H₆⁵⁺ as a stretched octahedron: a two-sided bound from Temple's inequality, with the next level bounded by Sturmians

An electron moves around these fixed nuclei, with positions (x, y, z) in bohr:
  1: charge 1 at (0.566, 0, 0)
  2: charge 1 at (0, 0.566, 0)
  3: charge 1 at (−0.566, 0, 0)
  4: charge 1 at (0, −0.566, 0)
  5: charge 1 at (0, 0, 0.88)
  6: charge 1 at (0, 0, −0.88)
E is the ground-state energy. In atomic units, without the constant repulsion between the nuclei, H = −∇²/2 + V, where V is the sum over the nuclei of −(charge)/(distance from the nucleus). Write Δ for ∇².
A variational calculation with many Gaussians gives E ≈ −5.973 (computed). It guides the search, but the proof does not rely on it. The task is to bound E from both sides, without a basis set. Proved bounds are rounded outwards at each step, and the window comes from the printed bounds.

Let E₁ be the next level among states that are even in x, y and z, as the lowest one is. On these states (H − E)(H − E₁) ≥ 0, as no level lies between. For a trial state with mean ⟨H⟩ < E₁ and variance σ² = ⟨H²⟩ − ⟨H⟩², that gives
  ⟨H⟩ − σ²/(E₁ − ⟨H⟩) ≤ E ≤ ⟨H⟩ (Temple's inequality).
E₁ may be replaced by a proved lower bound that is still above ⟨H⟩, but not by a variational estimate, which is too high. So first bound E₁ from below.

Let T = (k² − ∇²)/2. By the Birman–Schwinger principle, H has as many levels below −k²/2 as −kT⁻¹V has eigenvalues above k. For one nucleus of charge Z, that operator's eigenvalues are Z/n, and its eigenfunctions are the Sturmians of shell n, which are hydrogen-like orbitals that all have the exponent k. Keep the shells n ≤ N on each nucleus, and raise its other eigenvalues to Z/(N + 1). In the inner product ⟨f|T|g⟩, that gives
  −kT⁻¹V ≤ C + F,
where the number C is the sum of Z/(N + 1) over the nuclei, and F is the sum of Z(1/n − 1/(N + 1)) times the projection on each shell that is kept. F has finite rank, so its eigenvalues are those of a small matrix of the Sturmians' overlaps. These are polynomials times exponentials, such as (1 + kR) exp(−kR) for two 1s Sturmians a distance R apart. If C plus F's second largest eigenvalue on these states is at most k, then E₁ ≥ −k²/2. Each step tries one more shell on each group of nuclei, up to N = 3, and keeps the best if it gains enough. Here are the smallest such k, rounded up, as shells are added, where N is listed for the groups of nuclei {1, 2, 3, 4} and {5, 6}:
  N | size of the matrix | C | k | F's two largest eigenvalues | −k²/2, rounded down
  1, 1 | 3 | 3.000 | 3.43 | 0.878, 0.421 | −5.9
  2, 1 | 7 | 2.333 | 2.77 | 1.661, 0.431 | −3.9 (kept)
  1, 2 | 5 | 2.667 | 3.22 | 1.104, 0.550 | −5.2
  3, 1 | 15 | 2.000 | 2.61 | 2.069, 0.604 | −3.5
  2, 2 | 9 | 2.000 | 2.54 | 2.024, 0.536 | −3.3 (kept)
  3, 2 | 17 | 1.667 | 2.39 | 2.450, 0.716 | −2.9 (kept)
  2, 3 | 13 | 1.833 | 2.44 | 2.249, 0.598 | −3.0
  3, 3 | 21 | 1.500 | 2.3 | 2.672, 0.797 | −2.7 (kept)
At k = 2.3, the condition was verified in interval arithmetic, which proves E₁ ≥ −2.7.

Terms that are alike share a coefficient, and are written as sums:
  Σ is over all the nuclei
  Σ_A is over nuclei 1, 2, 3 and 4
  Σ_B is over nuclei 5 and 6
  Σ_K is over the pairs (1, 2), (1, 4), (2, 3) and (3, 4), 0.80 apart
  Σ_L is over the pairs (1, 5), (1, 6), (2, 5), (2, 6), (3, 5), (3, 6), (4, 5) and (4, 6), 1.0 apart
  Σ_M is over the pairs (1, 3) and (2, 4), 1.1 apart
  Σ_U is over the triples (1, 2, 5), (1, 2, 6), (1, 4, 5), (1, 4, 6), (2, 3, 5), (2, 3, 6), (3, 4, 5) and (3, 4, 6)
Inside a sum, a, b and d are the electron's distances from the first, second and third nucleus. So |∇a| = 1 and Δa = 2/a, and c = ∇a·∇b is the cosine of the angle between the directions to the two nuclei. Also r² = x² + y² + z².

Now take ψ = P, with P a combination of Slater-like functions, so that Hψ = VP − ΔP/2. The variance is the mean square of Hψ/ψ − ⟨H⟩, the deviation of the local energy. The tables of regions show where that is large, but do not steer the search. Each round scans a fixed list of functions, with exponents and constants sized from the variational calculation, skipping any that are nearly combinations of those in use. Of the candidates that do not raise ⟨H⟩ too far, it keeps the one that gives the least σ². The others shown are sampled afterwards, favouring a low σ² or ⟨H⟩ but leaving out near-ties with the one kept. These rounds are only computed, and the last state is then treated rigorously.

Using the computed E, draw an exponent at random near 0.9√(−2E), and round it. Start with equal orbitals on all the nuclei, P = Σ(exp(−3.3a)).
Then ⟨H⟩ ≈ −5.48 and σ² ≈ 21. Temple's correction is about 21/2.8 ≈ 7.5.

Round 1. The variance comes from these regions:
  region | probability | share of σ² | mean deviation there
  within 0.3 of nucleus 1, 2, 3 or 4 | 19% | 54% | 3
  within 0.3 of nucleus 5 or 6 | 7% | 35% | 6
  in between | 72% | 11% | −1.4
  over 1 from every nucleus | 2% | under 0.5% | −1.1
Some of the candidates have these Laplacians:
  f = Σ_A(a exp(−6a)), Δf = Σ_A((2/a − 24 + 36a) exp(−6a)).
  f = exp(−3.3√(1 + r²)), Δf = (10.89r²/(1 + r²) + 3.3r²/((1 + r²)√(1 + r²)) − 9.9/√(1 + r²)) exp(−3.3√(1 + r²)).
  f = Σ_L((b² − a²) exp(−6b)), Δf = Σ_L((12a²/b − 36b − 36a² + 24ac + 36b²) exp(−6b)).
With the coefficients that minimize σ² for each of the 90 candidates, the results include:
  function | its coefficient | ⟨H⟩ | σ²
  Σ_A(a exp(−6a)) | 3.1 | −5.600 | 10.5
  exp(−3.3√(1 + r²)) | 90 | −5.968 | 0.153
  Σ_U(exp(−1.1a − 1.1b − 1.1d)) | 21 | −5.951 | 0.171
  Σ_L((b² − a²) exp(−6b)) | 0.11 | −5.653 | 14.7
Keep exp(−3.3√(1 + r²)). Rounded, P = Σ(exp(−3.3a)) + 90 exp(−3.3√(1 + r²)).
Then ⟨H⟩ ≈ −5.968 and σ² ≈ 0.15. Temple's correction is about 0.15/3.3 ≈ 0.045.

Round 2. The variance comes from these regions:
  region | probability | share of σ² | mean deviation there
  within 0.3 of nucleus 1, 2, 3 or 4 | 15% | 35% | −0.5
  within 0.3 of nucleus 5 or 6 | 3% | 46% | 0.3
  in between | 79% | 19% | 0.07
  over 1 from every nucleus | 3% | under 0.5% | 0.15
Some of the candidates have these Laplacians:
  f = Σ_K(exp(−1.65a − 1.65b)), Δf = Σ_K((−3.3/a − 3.3/b + 5.445(1 + c)) exp(−1.65a − 1.65b)).
  f = Σ_L(a exp(−3.3b)), Δf = Σ_L((2/a − 6.6a/b + 10.89a − 6.6c) exp(−3.3b)).
  f = Σ_L((b − a) exp(−3.3b)), Δf = Σ_L((−2/a + 2/b − 6.6(b − a)/b + 6.6(c − 1) + 10.89(b − a)) exp(−3.3b)).
  f = Σ_K(b² exp(−3.3a) + a² exp(−3.3b)), Δf = Σ_K((6 − 6.6b²/a + 10.89b² − 13.2bc) exp(−3.3a) + (6 − 6.6a²/b + 10.89a² − 13.2ac) exp(−3.3b)).
With the coefficients that minimize σ² for each of the 89 candidates, the results include:
  function | its coefficient | ⟨H⟩ | σ²
  Σ_K(exp(−1.65a − 1.65b)) | 1.8 | −5.9687 | 0.0652
  Σ_L(a exp(−3.3b)) | −0.093 | −5.9694 | 0.0730
  Σ_L((b² − a²) exp(−6b)) | 0.061 | −5.9705 | 0.0565
  Σ_L((b − a) exp(−3.3b)) | 0.081 | −5.9705 | 0.0618
  Σ_K(b² exp(−3.3a) + a² exp(−3.3b)) | 0.10 | −5.9660 | 0.142
Keep Σ_L((b² − a²) exp(−6b)). Rounded, P = Σ(exp(−3.3a)) + 76 exp(−3.3√(1 + r²)) + 0.06 Σ_L((b² − a²) exp(−6b)).
Then ⟨H⟩ ≈ −5.970 and σ² ≈ 0.057. Temple's correction is about 0.057/3.3 ≈ 0.017.

Round 3. The variance comes from these regions:
  region | probability | share of σ² | mean deviation there
  within 0.3 of nucleus 1, 2, 3 or 4 | 15% | 62% | −0.31
  within 0.3 of nucleus 5 or 6 | 3% | 2% | within ±0.005
  in between | 79% | 35% | 0.05
  over 1 from every nucleus | 3% | 1% | 0.13
Some of the candidates have these Laplacians:
  f = Σ_K(ab exp(−5a − 5b)), Δf = Σ_K((2a/b + 2b/a − 10a(2 + c) − 10b(2 + c) + 2c + 50ab(1 + c)) exp(−5a − 5b)).
  f = Σ_M(exp(−0.66a − 2.64b) + exp(−2.64a − 0.66b)), Δf = Σ_M((−1.32/a − 5.28/b + 0.4356(17 + 8c)) exp(−0.66a − 2.64b) + (−5.28/a − 1.32/b + 0.4356(17 + 8c)) exp(−2.64a − 0.66b)).
  f = Σ_M((a² − b²) exp(−10a) + (b² − a²) exp(−10b)), Δf = Σ_M((−60a + 20b²/a + 100a² − 100b² + 40bc) exp(−10a) + (20a²/b − 60b − 100a² + 40ac + 100b²) exp(−10b)).
  f = Σ_K(ab exp(−3a − 3b)), Δf = Σ_K((2a/b + 2b/a − 6a(2 + c) − 6b(2 + c) + 2c + 18ab(1 + c)) exp(−3a − 3b)).
  f = Σ_K((a² − b²) exp(−6a) + (b² − a²) exp(−6b)), Δf = Σ_K((−36a + 12b²/a + 36a² − 36b² + 24bc) exp(−6a) + (12a²/b − 36b − 36a² + 24ac + 36b²) exp(−6b)).
With the coefficients that minimize σ² for each of the 88 candidates, the results include:
  function | its coefficient | ⟨H⟩ | σ²
  Σ_K(ab exp(−5a − 5b)) | 19 | −5.9717 | 0.0342
  Σ_M(exp(−0.66a − 2.64b) + exp(−2.64a − 0.66b)) | 0.41 | −5.9711 | 0.0518
  Σ_M((a² − b²) exp(−10a) + (b² − a²) exp(−10b)) | 0.067 | −5.9708 | 0.0328
  Σ_K(ab exp(−3a − 3b)) | 3.2 | −5.9712 | 0.0487
  Σ_K((a² − b²) exp(−6a) + (b² − a²) exp(−6b)) | 0.13 | −5.9704 | 0.0306
Keep Σ_K((a² − b²) exp(−6a) + (b² − a²) exp(−6b)). Rounded, P = Σ(exp(−3.3a)) + 54 exp(−3.3√(1 + r²)) + 0.08 Σ_L((b² − a²) exp(−6b)) + 0.13 Σ_K((a² − b²) exp(−6a) + (b² − a²) exp(−6b)).
Then ⟨H⟩ ≈ −5.9705 and σ² ≈ 0.031. Temple's correction is about 0.031/3.3 ≈ 0.0094.

Round 4. The variance comes from these regions:
  region | probability | share of σ² | mean deviation there
  within 0.3 of nucleus 1, 2, 3 or 4 | 15% | 27% | −0.19
  within 0.3 of nucleus 5 or 6 | 3% | 30% | 0.3
  in between | 79% | 42% | 0.02
  over 1 from every nucleus | 3% | 1% | 0.09
Some of the candidates have these Laplacians:
  f = Σ_L(exp(−3.3a)/(0.5 + b)), Δf = Σ_L((−6.6/(a(0.5 + b)) + 10.89/(0.5 + b) − 2/(b(0.5 + b)²) + 6.6c/(0.5 + b)² + 2/(0.5 + b)³) exp(−3.3a)).
  f = Σ_A(a² exp(−3.3a)), Δf = Σ_A((6 − 19.8a + 10.89a²) exp(−3.3a)).
  f = Σ_B(exp(−6a)), Δf = Σ_B((36 − 12/a) exp(−6a)).
  f = z² exp(−6√(0.5 + r²)), Δf = (2 + 36r²z²/(0.5 + r²) + 6r²z²/((0.5 + r²)√(0.5 + r²)) − 42z²/√(0.5 + r²)) exp(−6√(0.5 + r²)).
  f = Σ_B(a exp(−3.3a)), Δf = Σ_B((2/a − 13.2 + 10.89a) exp(−3.3a)).
With the coefficients that minimize σ² for each of the 86 candidates, the results include:
  function | its coefficient | ⟨H⟩ | σ²
  Σ_L(exp(−3.3a)/(0.5 + b)) | 0.38 | −5.9725 | 0.0106
  Σ_A(a² exp(−3.3a)) | −0.29 | −5.9717 | 0.0246
  Σ_B(exp(−6a)) | no gain (meaning under about 1%)
  z² exp(−6√(0.5 + r²)) | no gain
  Σ_B(a exp(−3.3a)) | −0.33 | −5.9717 | 0.0262
  Σ_L((b − a) exp(−3.3b)) | 0.11 | −5.9720 | 0.0104
Keep Σ_L((b − a) exp(−3.3b)). Rounded, P = Σ(exp(−3.3a)) + 42 exp(−3.3√(1 + r²)) + 0.007 Σ_L((b² − a²) exp(−6b)) + 0.18 Σ_K((a² − b²) exp(−6a) + (b² − a²) exp(−6b)) + 0.11 Σ_L((b − a) exp(−3.3b)).
Then ⟨H⟩ ≈ −5.9720 and σ² ≈ 0.011. Temple's correction is about 0.011/3.3 ≈ 0.0033.

Round 5. The variance comes from these regions:
  region | probability | share of σ² | mean deviation there
  within 0.3 of nucleus 1, 2, 3 or 4 | 15% | 20% | −0.01
  within 0.3 of nucleus 5 or 6 | 3% | 5% | within ±0.005
  in between | 79% | 73% | within ±0.005
  over 1 from every nucleus | 3% | 2% | 0.07
Some of the candidates have these Laplacians:
  f = Σ_L(exp(−1.65a − 3.3b)), Δf = Σ_L((−3.3/a − 6.6/b + 2.7225(5 + 4c)) exp(−1.65a − 3.3b)).
  f = Σ_L((a² − b²) exp(−10a)), Δf = Σ_L((−60a + 20b²/a + 100a² − 100b² + 40bc) exp(−10a)).
  f = Σ_B(a³ exp(−3.3a)), Δf = Σ_B((12a − 26.4a² + 10.89a³) exp(−3.3a)).
  f = Σ_M(b² exp(−3.3a) + a² exp(−3.3b)), Δf = Σ_M((6 − 6.6b²/a + 10.89b² − 13.2bc) exp(−3.3a) + (6 − 6.6a²/b + 10.89a² − 13.2ac) exp(−3.3b)).
With the coefficients that minimize σ² for each of the 85 candidates, the results include:
  function | its coefficient | ⟨H⟩ | σ²
  Σ_L(exp(−1.65a − 3.3b)) | 0.036 | −5.97207 | 0.0101
  Σ_K(ab exp(−5a − 5b)) | 3.8 | −5.97205 | 0.00944
  Σ_U(exp(−1.1a − 1.1b − 1.1d)) | 0.48 | −5.97273 | 0.00539
  Σ_L((a² − b²) exp(−10a)) | −0.0089 | −5.97206 | 0.00980
  Σ_K(b² exp(−3.3a) + a² exp(−3.3b)) | −0.046 | −5.97275 | 0.00608
  Σ_B(a³ exp(−3.3a)) | −0.12 | −5.97220 | 0.00946
  Σ_M(b² exp(−3.3a) + a² exp(−3.3b)) | −0.053 | −5.97279 | 0.00595
Keep Σ_U(exp(−1.1a − 1.1b − 1.1d)). Rounded, P = Σ(exp(−3.3a)) + 42 exp(−3.3√(1 + r²)) + 0.004 Σ_L((b² − a²) exp(−6b)) + 0.17 Σ_K((a² − b²) exp(−6a) + (b² − a²) exp(−6b)) + 0.116 Σ_L((b − a) exp(−3.3b)) + 0.5 Σ_U(exp(−1.1a − 1.1b − 1.1d)).
Then ⟨H⟩ ≈ −5.9727 and σ² ≈ 0.0055. Temple's correction is about 0.0055/3.3 ≈ 0.0017.
One more round finds a smaller σ², but it is below the search's preset floor on σ², so that state is not kept, and the search stops.

For the last state kept, integration with interval arithmetic on boxes, with separate bounds at the nuclei and far away, gives −5.97287 ≤ ⟨H⟩ ≤ −5.97258 and σ² ≤ 0.00548. Temple's correction is at most 0.00548/3.27 ≤ 0.00168, which proves −5.97455 ≤ E ≤ −5.97258, a window of 0.0020.